Contact forces on a line: energy bounds for AAAABB with masses 1 : 2

Particles on a continuous line, at zero total momentum, have H = Σpᵢ²/2mᵢ − Σgᵢⱼ δ(xᵢ − xⱼ), with ħ = 1, masses m_A = 1 and m_B = 2, and couplings g_AA = 3, g_AB = 2 and g_BB = 3. Like particles are bosons. Bound the bottom E of the spectrum of AAAABB, and test its stability.

Bounds given as decimals are rounded outwards (lower ones down, upper ones up), and decimal values of ε down. Percentages come from the printed numbers.

Pairs. If the kinetic energy is shared out as Σaᵢⱼpᵢⱼ², with pᵢⱼ conjugate to xᵢ − xⱼ, each attractive pair contributes at least −g²/4a. With μ the reduced mass, the naive a = 1/(10μ) drops the pairs' overall motion, and Hall and Post's a = (mᵢ + mⱼ)/(2μΣm) does not. Their optimized version also mixes spectators' momenta into each pᵢⱼ (particles are numbered alphabetically). Percentages are gaps to the best upper bound, relative to its size.
The attractive pairs AA, AB and BB get a = (1/5, 3/20, 1/10) and E ≥ 6 × (−45/4) + 8 × (−20/3) − 45/2 = −430/3 (120%), or a = (1/4, 9/32, 1/4) and E ≥ 6 × (−9) + 8 × (−32/9) − 9 = −823/9 (40%). With p₁₂ = (p₁ − p₂)/2, p₁₅ = (p₁ − p₅)/2 − (1/12)(p₂ + p₃ + p₄) − (5/36)p₆ and p₅₆ = (p₅ − p₆)/2, the shares can be a = (0.3542, 0.2142, 0.2765), rounded down, and E ≥ −83.60 (28%).

Orderings. Cut space into the orderings of the particles, and split each contact's g into shares y and y′ for the two orderings that meet there. In one ordering, give the particles numbers u that step up by y from left to right. Completing the squares |∂ᵢΨ + 2mᵢuᵢΨ|², with Σmu shifted to 0, absorbs those shares and leaves the energy ε = −2[Σmu² − (Σmu)²/Σm], so E ≥ min ε. One choice is y = g/2. Another is Barta's, 2mᵢuᵢ = −∂ᵢ ln ψ for ψ = exp(−Σκᵢⱼ|xᵢ − xⱼ|) with κ = μg, and then ε is ψ's local energy. Mirror images are counted together.
Here κ = 3/2 (AA), 4/3 (AB) and 3 (BB).
ordering | ε for y = g/2 | 2mu from ψ | its ε
AAAABB | −91 | −43/6, −25/6, −7/6, 11/6, 7/3, 25/3 | −499/9
AAABAB | −1007/16 | −43/6, −25/6, −7/6, −1/3, 9/2, 25/3 | −563/9
AAABBA | −67 | −43/6, −25/6, −7/6, −1/3, 17/3, 43/6 | −619/9
AABAAB | −263/4 | −43/6, −25/6, −3, 3/2, 9/2, 25/3 | −587/9
AABABA | −727/16 | −43/6, −25/6, −3, 3/2, 17/3, 43/6 | −643/9
AABBAA | −59 | −43/6, −25/6, −3, 3, 25/6, 43/6 | −659/9
ABAAAB | −1287/16 | −43/6, −17/3, −3/2, 3/2, 9/2, 25/3 | −571/9
ABAABA | −57 | −43/6, −17/3, −3/2, 3/2, 17/3, 43/6 | −209/3
BAAAAB | −107 | −25/3, −9/2, −3/2, 3/2, 9/2, 25/3 | −515/9
Halving is limited by BAAAAB, where u = (0, 1, 5/2, 4, 11/2, 13/2) and E ≥ −2[138 − 26²/8] = −107 (64%). Barta's choice is limited by AABBAA, and gives E ≥ −659/9 (12%).

Best shares. Maximizing min ε, with y + y′ ≥ g at each contact, is a convex problem, whose solution is rounded here. The last column compares its multipliers with the orderings' probabilities in the best one-term trial state, each rounded so that they add up to 1.
ordering | y | ε | probability
AAAABB | 1.5, 1.5, 1.5, 0.099, 1.5 | −65.42 | 0.130 / 0.140
AAABAB | 1.5, 1.5, 0.732, 1.901, 0.299 | −65.44 | 0.125 / 0.129
AAABBA | 1.5, 1.5, 0.619, 1.5, 1.701 | −65.43 | 0.174 / 0.164
AABAAB | 1.5, 1.34, 1.268, 1.5, 0.218 | −65.44 | 0.115 / 0.120
AABABA | 1.5, 1.248, 1.381, 0.844, 1.782 | −65.42 | 0.158 / 0.152
AABBAA | 1.5, 1.156, 1.5, 1.156, 1.5 | −65.44 | 0.093 / 0.090
ABAAAB | 1.934, 0.66, 1.5, 1.5, 0.144 | −65.43 | 0.100 / 0.101
ABAABA | 1.856, 0.752, 1.5, 0.752, 1.856 | −65.41 | 0.068 / 0.064
BAAAAB | 0.066, 1.5, 1.5, 1.5, 0.066 | −65.42 | 0.037 / 0.040
So E ≥ −65.44, and with six decimals in y, E ≥ −65.43 (0.25%, 0.09 s).

Upper bounds. The state exp(−Σ c × gap between neighbours) is continuous if each rate c depends only on the two groups that the gap separates, and an ordering then has weight Π1/c, as does its mirror image.
Barta's ψ has c = 43/6 (A|AAABB), 25/3 (B|AAAAB), 34/3 (AA|AABB), 77/6 (AB|AAAB), 32/3 (BB|AAAA), 25/2 (AAA|ABB) and 43/3 (AAB|AAB), and the weighted mean of its ε gives E ≤ −65.02. Rates (7, 8.9, 11, 13, 12, 13, 14) give −65.10, and a sum of six such terms gives −65.27 (3.8 s).

Result. The same method bounds the fragments, whose energies are the break-up thresholds. For the whole cluster, −65.43 ≤ E ≤ −65.27. The thresholds obey E(AAAAB) ≥ −37.71, E(AAABB) ≥ −37.31, E(AAAA) + E(BB) ≥ −27.00 and E(AABB) + E(AA) ≥ −21.51, and the rest are no lower than the last, so AAAABB is stable by at least 27.